Weighted cluster bounds for the spinless t–V model on the square bilayer at n = 1/2

Spinless fermions move on an infinite two-dimensional lattice with sites A and B in each cell. Each cell's bonds, with the far end's cell offset in brackets, are of two types:
  α: A–A(1,0), B–B(1,0), A–A(0,1), B–B(0,1), with t = 1, V = 2
  β (between the layers): A–B, with t = 0.7, V = 1.4
Each site has five bonds.

  H = Σ_bonds [−t T_ij + V q_i q_j],

with T_ij = c†_i c_j + h.c. and q_i = n_i − ½. There are n = 1/2 fermions per site, or 1 per cell, and e is the ground-state energy per site. How well do clusters of 2 to 14 sites bound e from below?

Bounds are rounded outwards (lower ones down, upper ones up), and a tiny safety margin can shift even round values. Unless stated otherwise, gaps and percentages come from the printed numbers.

Single bonds. First write H as a sum of two-site operators h.
  α, 4 per cell: h = −T_12 + 2 q_1 q_2. With N = 0 to 2 fermions the lowest levels are 0.5, −1.5 and 0.5.
  β, 1 per cell: h = −0.7 T_12 + 1.4 q_1 q_2. The levels are 0.35, −1.05 and 0.35.
The minima add, so e ≥ [4 × (−1.5) − 1.05]/2 = −3.5250.

Upper bounds come from trial states. Uncorrelated sites, filled at random, have energy 0. A Hartree–Fock state in a doubled cell (densities that differ by up to 0.88 on equivalent sites) gives e ≤ −1.4444. Separate strips holding 13/15 of the bonds, in matrix-product states of bond dimension 50, give e ≤ −1.2817. A gap is the distance from a lower bound to −1.4444, relative to the energy 1.4444 gained over the uncorrelated sites.

Anderson's clusters. Averaging a ground state over the lattice's symmetries keeps its energy and gives equivalent terms equal means. All sites are equivalent. So if a cluster operator h has the same total coefficient, for each type of term, as one cell of H, then 2e = ⟨h⟩, which is at least the lowest level λ of h over all sectors of particle number. Particle–hole symmetry makes a chemical potential unnecessary. A cluster's means refer to the lowest state of h, or to a mixture if there are several. The table gives the lower bound on e when each total is shared equally, and when the shares are optimized. Sites are named by position, so B10 is site B of cell (1,0).
row | sites | shape | bonds | largest sector | equal weights | optimized | gap | seconds
(a) | A00 B00 A01 | path | 1α 1β | 3 | −3.0251 | −3.0251 | 109% | <0.1
(b) | A00 B00 A01 B01 | 4-ring | 2α 2β | 6 | −3.0077 | −3.0077 | 108% | <0.1
(c) | A00 B00 A01 A10 | star | 2α 1β | 6 | −2.0972 | −2.0972 | 45% | <0.1
(d) | A00 B00 A01 A10 A11 | 4-ring, one dangling site | 4α 1β | 10 | −1.8671 | −1.8253 | 26% | <0.1
(e) | A00 A01 B01 A02 A11 | star | 3α 1β | 10 | −1.7995 | −1.7995 | 25% | <0.1
(f) | A00 B00 A01 B01 A10 A11 | two 4-rings | 5α 2β | 20 | −1.9510 | −1.7739 | 23% | 0.1
(g) | A01 A10 A11 B11 A12 A21 | star | 4α 1β | 20 | −1.6539 | −1.6539 | 15% | <0.1
(h) | A00 B00 A01 B01 A10 B10 A11 | three 4-rings | 6α 3β | 35 | −1.8564 | −1.7610 | 22% | 0.1
(i) | A01 A02 A10 A11 B11 A12 A21 | 4-ring, three dangling sites | 6α 1β | 35 | −1.7365 | −1.6130 | 12% | 0.1
(j) | A00 B00 A01 B01 A10 B10 A11 B11 | six 4-rings | 8α 4β | 70 | −1.7567 | −1.7567 | 22% | <0.1
(k) | A00 A01 A02 A10 A11 B11 A12 A21 | two 4-rings, two dangling sites | 8α 1β | 70 | −1.7775 | −1.5866 | 9.8% | 0.2
(l) | A00 B00 A01 B01 A02 A10 B10 A11 B11 | six 4-rings, one dangling site | 9α 4β | 126 | −1.7370 | −1.6742 | 16% | 0.3
(m) | A00 A01 B01 A02 A10 A11 B11 A12 A21 | three 4-rings, one dangling site | 9α 2β | 126 | −1.7890 | −1.5642 | 8.3% | 0.4
(n) | A00 B00 A01 B01 A02 A10 B10 A11 B11 A12 | seven 4-rings | 11α 4β | 252 | −1.7124 | −1.6236 | 12% | 0.7
(o) | A01 B01 A10 B10 A11 B11 A12 B12 A21 B21 | four 4-rings | 8α 5β | 252 | −1.7010 | −1.5628 | 8.2% | 0.3
(p) | A00 B00 A01 B01 A02 B02 A10 B10 A11 B11 A12 B12 | eleven 4-rings | 14α 6β | 924 | −1.6673 | −1.5950 | 10% | 0.8
(q) | A01 B01 A02 A10 B10 A11 B11 A12 B12 A21 B21 A22 | six 4-rings | 12α 5β | 924 | −1.6784 | −1.5290 | 5.9% | 2
(r) | A00 B00 A01 B01 A02 B02 A10 B10 A11 B11 A12 B12 A20 A21 | twelve 4-rings | 17α 6β | 3432 | −1.6457 | −1.5264 | 5.7% | 35
(s) | A01 B01 A02 A10 B10 A11 B11 A12 B12 A13 A20 A21 B21 A22 | seven 4-rings, one dangling site | 15α 5β | 3432 | −1.6396 | −1.5027 | 4.0% | 33
With equal weights (f), (h), (i), (j), (k), (l), (m), (n), (o), (p) and (q) each lose to some smaller cluster. Optimized, (i) with 7 sites beats every equal-weight row. At equal size, optimized (c) beats (b), (e) beats (d), (g) beats (f), (i) beats (h), (k) beats (j), (m) beats (l), (o) beats (n), (q) beats (p) and (s) beats (r) despite having fewer bonds.

Number the sites as listed, from 1. Row (d) has bonds α 13 14 35 45, β 12. Its optimized weights round to
  h = −2.33(T_13 + T_14)/2 − 1.67(T_35 + T_45)/2 − 0.7 T_12 + 7.7(q_1 q_3 + q_1 q_4)/2 + 0.3(q_3 q_5 + q_4 q_5)/2 + 1.4 q_1 q_2.
With 0, 1, 2, … fermions the lowest levels are about 2.35, −3.14, −3.650, −3.650, −3.14, 2.35. The proved minimum gives e ≥ −3.6505/2 ≥ −1.8253.

Row (f) has bonds α 13 15 24 36 56, β 12 34. Its optimized weights round to
  h = −1.15 T_13 − 1.69(T_15 + T_36)/2 − 0.26 T_24 − 0.9 T_56 − 0.7(T_12 + T_34)/2 + 3.61 q_1 q_3 + 4.73(q_1 q_5 + q_3 q_6)/2 − 0.64 q_2 q_4 + 0.3 q_5 q_6 + 1.4(q_1 q_2 + q_3 q_4)/2.
The levels are about 2.35, −2.44, −3.545, −3.548, −3.545, −2.44, 2.35. The proved minimum gives e ≥ −3.5480/2 = −1.7740. A separate certificate, not shown, has less rounded coefficients, and its own minimum over all particle numbers gives −1.7739.

Row (m) has bonds α 12 15 24 26 37 48 56 68 69, β 23 67. In its certificate, h is the sum over rows of the coefficient times the average of the operators.
operators | equal share | mean at equal shares (uncertified) | optimized coefficient, rounded
T_ij on α bonds, total −4:
  T_12, T_24 | 2/9 | 0.45 | −0.52
  T_15, T_48 | 2/9 | 0.65 | −0.43
  T_26 | 1/9 | 0.08 | −0.78
  T_37 | 1/9 | 0.79 | −0.1
  T_56, T_68 | 2/9 | 0.34 | −1.36
  T_69 | 1/9 | 0.55 | −0.81
T_ij on β bonds, total −0.7:
  T_23 | 1/2 | 0.31 | −0.16
  T_67 | 1/2 | 0.24 | −0.54
q_i q_j on α bonds, total 8:
  q_1 q_2, q_2 q_4 | 2/9 | −0.15 | 1.16
  q_1 q_5, q_4 q_8 | 2/9 | −0.20 | −1.12
  q_2 q_6 | 1/9 | −0.11 | 3.65
  q_3 q_7 | 1/9 | −0.22 | −0.36
  q_5 q_6, q_6 q_8 | 2/9 | −0.13 | 4.03
  q_6 q_9 | 1/9 | −0.19 | 0.64
q_i q_j on β bonds, total 1.4:
  q_2 q_3 | 1/2 | −0.12 | 0.38
  q_6 q_7 | 1/2 | −0.10 | 1.02
The levels are about 2.35, −2.94, −3.129, −3.130, −3.128, −3.128, −3.130, −3.129, −2.94, 2.35. The proved minimum gives e ≥ −3.1298/2 = −1.5649. A separate certificate with less rounded coefficients gives −1.5642. Equal weights let ⟨T_37⟩ exceed ⟨T_26⟩ by 0.71, and the optimum brings both to about 0.34.

Reweighting (m) gains 0.2248, or 65% of its gap at equal weights. By the unrounded bounds of separate runs, reweighting only q_i q_j gives 60% of that gain and only T_ij gives 57%.

The gap 0.1198 of (m) splits among the terms of H by the difference of their uncertified means:
term | coefficient per site | mean in the bound | in the best trial state | part of the gap
T_ij on α bonds | −2 | 0.3363 | 0.2208 | 0.231
T_ij on β bonds | −0.35 | 0.2394 | 0.1388 | 0.035
q_i q_j on α bonds | 4 | −0.1741 | −0.2042 | −0.120
q_i q_j on β bonds | 0.7 | −0.1593 | −0.1968 | −0.026

Result: −1.5027 ≤ e ≤ −1.4444, a gap of 4.0%. The lower bound comes from row (s), by a separate certificate that is not shown.